Choosing moments to bound the energy of a 15-site piece of the square lattice in the Hubbard model

The sites, with one orbital each, lie on a square grid:

 1   2
 3   4   5   6   7
     8       9  10
    11  12  13
            14  15

The 17 nearest-neighbour bonds are 1–2, 3–4–5–6–7, 9–10, 11–12–13–14–15, 1–3, 2–4, 4–8, 6–9, 7–10, 8–11 and 9–13. The Hamiltonian is H = −t Σ hᵢⱼ + Σ εᵢnᵢ + U Σ nᵢ↑nᵢ↓, where hᵢⱼ = Σσ (c†ᵢσ cⱼσ + h.c.) hops along a bond. Here t = 1 and U = 12, so energies are in units of t. The site energy εᵢ is −2 on site 1, and 0 elsewhere.

E₀ is the lowest energy of this finite lattice model with 10 electrons. Which of nine families of constraints raise a lower bound on it most cheaply?

Bounds are rounded outwards (lower ones down, upper ones up). Unless stated otherwise, gaps and percentages come from the printed numbers.

The one-electron levels are −2.9733, −2.3784, −1.7627, −1.7175, −1.0915, −0.5494, −0.3933, 0, 0.0938, 0.5488, 0.7077, 1.1960, 1.7550, 2.1126 and 2.4522, so 10 free electrons close a shell below a gap of 0.5421, at a total of −19.85. With the interaction, the best determinant found, with Sᶻ = 3, gives E₀ ≤ −10.2623, and a matrix-product state of bond dimension 200 gives E₀ ≤ −12.1274. Their difference, 1.8651, serves as the correlation energy.

A ground state makes the matrix ⟨A†B⟩ positive semidefinite for A, B in any list of operators, and has ⟨A†(Σnᵢ − 10)⟩ = 0, so the least ⟨H⟩ under these conditions is a lower bound. The first list has 1, cᵢσ, nᵢ, nᵢ↑nᵢ↓, cᵢ↑cᵢ↓, the spins Sᵢ and their adjoints. Averaging over spin rotations and the symmetry (2↔3) leaves 671 unknown moments, and the bound is −19.2804. No state has the optimal moments found. They make site 1 empty, single and double with probabilities p₀ = 0.000, p₁ = 1.000 and p₂ = 0.000, for which Cauchy–Schwarz limits √(⟨h₁₂⟩² + ⟨h₁₃⟩²) to √(8p₁)(√p₀ + √p₂) = 0.00, yet they have √(1.214² + 1.214²) = 1.72.

At site 6 the equations of motion are
  [c₆↑, H] = −c₅↑ − c₇↑ − c₉↑ + 12n₆↓c₆↑,
  [n₆↓c₆↑, H] = 12n₆↓c₆↑ − (n₆↓c₅↑ − S⁻₆c₅↓ + c†₅↓c₆↑c₆↓) − (n₆↓c₇↑ − S⁻₆c₇↓ + c†₇↓c₆↑c₆↓) − (n₆↓c₉↑ − S⁻₆c₉↓ + c†₉↓c₆↑c₆↓).
They suggest some of these nine candidates, each taken together with adjoints, spin-rotated images and i ↔ j:
- Hubbard operators: nᵢ↓cᵢ↑ on the 15 sites
- bond hops: c†ᵢσ cⱼσ′ on the 17 bonds
- bond pairs: cᵢσ cⱼσ′ on the 17 bonds
- spin-dressed electrons: Sᶻᵢcⱼ↑ + S⁻ᵢcⱼ↓ on the 17 bonds
- pair-dressed holes: c†ⱼ↓cᵢ↑cᵢ↓ on the 17 bonds
- spin twists: Sᵢ×Sⱼ on the 17 bonds
- spin-dressed Hubbard operators: Sᶻᵢ(nⱼ↓ − ½)cⱼ↑ + S⁻ᵢ(nⱼ↑ − ½)cⱼ↓ on the 17 bonds
- two-site density matrices: ρ ⪰ 0 on the 17 bonds
- three-site density matrices: ρ ⪰ 0 on the 25 connected triples

Each round tries every candidate left. The table gives the share of the remaining gap that it closes, and in brackets the moments that it adds. Of those that close at least 2% and a third of the round's largest share, the best per added moment is kept. A row ends when its family is kept, and too large means over 3500 moments. Nothing tried in round 5 reaches 2%, so we stop there. Figures for sets whose bounds aren't printed use unrounded values.

candidate | round 1 | round 2 | round 3 | round 4 | round 5
Hubbard operators | 60% (275) | 51% (230)
bond hops | 53% (983) | 37% (953) | 7% (953) | 1% (889) | too large
bond pairs | 9% (428) | 11% (398) | 0.1% (398) | 0% (376) | too large
spin-dressed electrons | 0% (819) | 21% (774) | 50% (1138)
pair-dressed holes | 38% (784) | 25% (754) | 5% (1118) | too large | too large
spin twists | 0% (108) | 4% (108) | 0.3% (108) | 0.2% (108) | 0% (86)
spin-dressed Hubbard operators | 0% (903) | 13% (858) | 29% (1138) | too large | too large
two-site density matrices | 39% (45)
three-site density matrices | 64% (1545) | 42% (1500) | 27% (1444) | 22% (1210)

round | added | moments | largest block | seconds for the kept set | E₀ ≥ | gap/correlation energy
1 | two-site density matrices | 716 | 28 | 0.4 | −16.4988 | 234%
2 | Hubbard operators | 946 | 28 | 0.8 | −14.2827 | 116%
3 | spin-dressed electrons | 2084 | 58 | 3.8 | −13.2109 | 58%
4 | three-site density matrices | 3294 | 58 | 17 | −12.9776 | 46%

The spin-dressed electrons work together with the two-site density matrices: they raise the bound by under 0.001 in round 1, but by 0.915 in round 2. Once the Hubbard operators are in, the gain from bond hops falls from 1.612 to 0.149. Leaving one family out of the final set multiplies its gap by 1.00 (two-site density matrices), 2.0 (Hubbard operators), 1.84 (spin-dressed electrons) and 1.27 (three-site density matrices).

Here are some uncertified moments of the optima found, beside the symmetry-averaged trial state's. Some spin correlations are left out.

moment | round 1 | round 2 | round 4 | trial state
⟨n₁⟩ | 0.982 | 0.917 | 0.884 | 0.905
⟨n₂⟩ | 0.812 | 0.741 | 0.636 | 0.603
⟨n₄⟩ | 0.756 | 0.655 | 0.641 | 0.647
⟨n₅⟩ | 0.695 | 0.648 | 0.708 | 0.731
⟨n₆⟩ | 0.647 | 0.612 | 0.622 | 0.592
⟨n₇⟩ | 0.560 | 0.693 | 0.625 | 0.586
⟨n₈⟩ | 0.624 | 0.607 | 0.680 | 0.677
⟨n₁↑n₁↓⟩ | 0.043 | 0.017 | 0.018 | 0.019
⟨n₂↑n₂↓⟩ | 0.013 | 0.010 | 0.005 | 0.004
⟨n₄↑n₄↓⟩ | 0.019 | 0.002 | 0.015 | 0.018
⟨n₅↑n₅↓⟩ | 0.005 | 0.004 | 0.005 | 0.007
⟨n₆↑n₆↓⟩ | 0.006 | 0.005 | 0.009 | 0.010
⟨n₇↑n₇↓⟩ | 0.002 | 0.006 | 0.005 | 0.006
⟨n₈↑n₈↓⟩ | 0.004 | 0.003 | 0.006 | 0.007
⟨h₁₂⟩ | 0.956 | 0.723 | 0.714 | 0.639
⟨h₂₄⟩ | 0.949 | 0.717 | 0.671 | 0.648
⟨h₄₅⟩ | 0.931 | 0.742 | 0.690 | 0.657
⟨h₄₈⟩ | 0.948 | 0.739 | 0.693 | 0.637
⟨h₅₆⟩ | 0.896 | 0.822 | 0.754 | 0.700
⟨h₆₇⟩ | 0.942 | 0.815 | 0.758 | 0.722
⟨h₆₉⟩ | 0.910 | 0.683 | 0.662 | 0.614
⟨S₁·S₂⟩ | – | – | −0.199 | −0.182
⟨S₂·S₄⟩ | – | – | −0.100 | −0.094
⟨S₄·S₅⟩ | – | – | −0.121 | −0.164
⟨S₄·S₈⟩ | – | – | −0.107 | −0.088
⟨S₅·S₆⟩ | – | – | −0.098 | −0.098
⟨S₆·S₇⟩ | – | – | −0.115 | −0.104

With the multipliers checked in interval arithmetic, the families kept give −12.9776 ≤ E₀ ≤ −12.1274. For other values of U, here is the bracket with the first list and Hubbard operators, and the share of it that one more family closes. Families that would need 1800 moments or more in the original model are left out.

U | −8 | −2 | 1 | 2 | 4 | 8 | 16
E₀ ≤ | −48.319 | −24.790 | −18.027 | −16.607 | −14.707 | −12.905 | −11.705
E₀ ≥ | −49.345 | −25.288 | −18.224 | −17.214 | −16.137 | −15.325 | −14.810
bond pairs | 0% | 0% | 0% | 0% | 0.3% | 0.3% | 0.2%
spin twists | 0% | 0% | 0% | 0% | 0% | 0% | 0%
two-site density matrices | 3% | 7% | 10% | 16% | 23% | 24% | 25%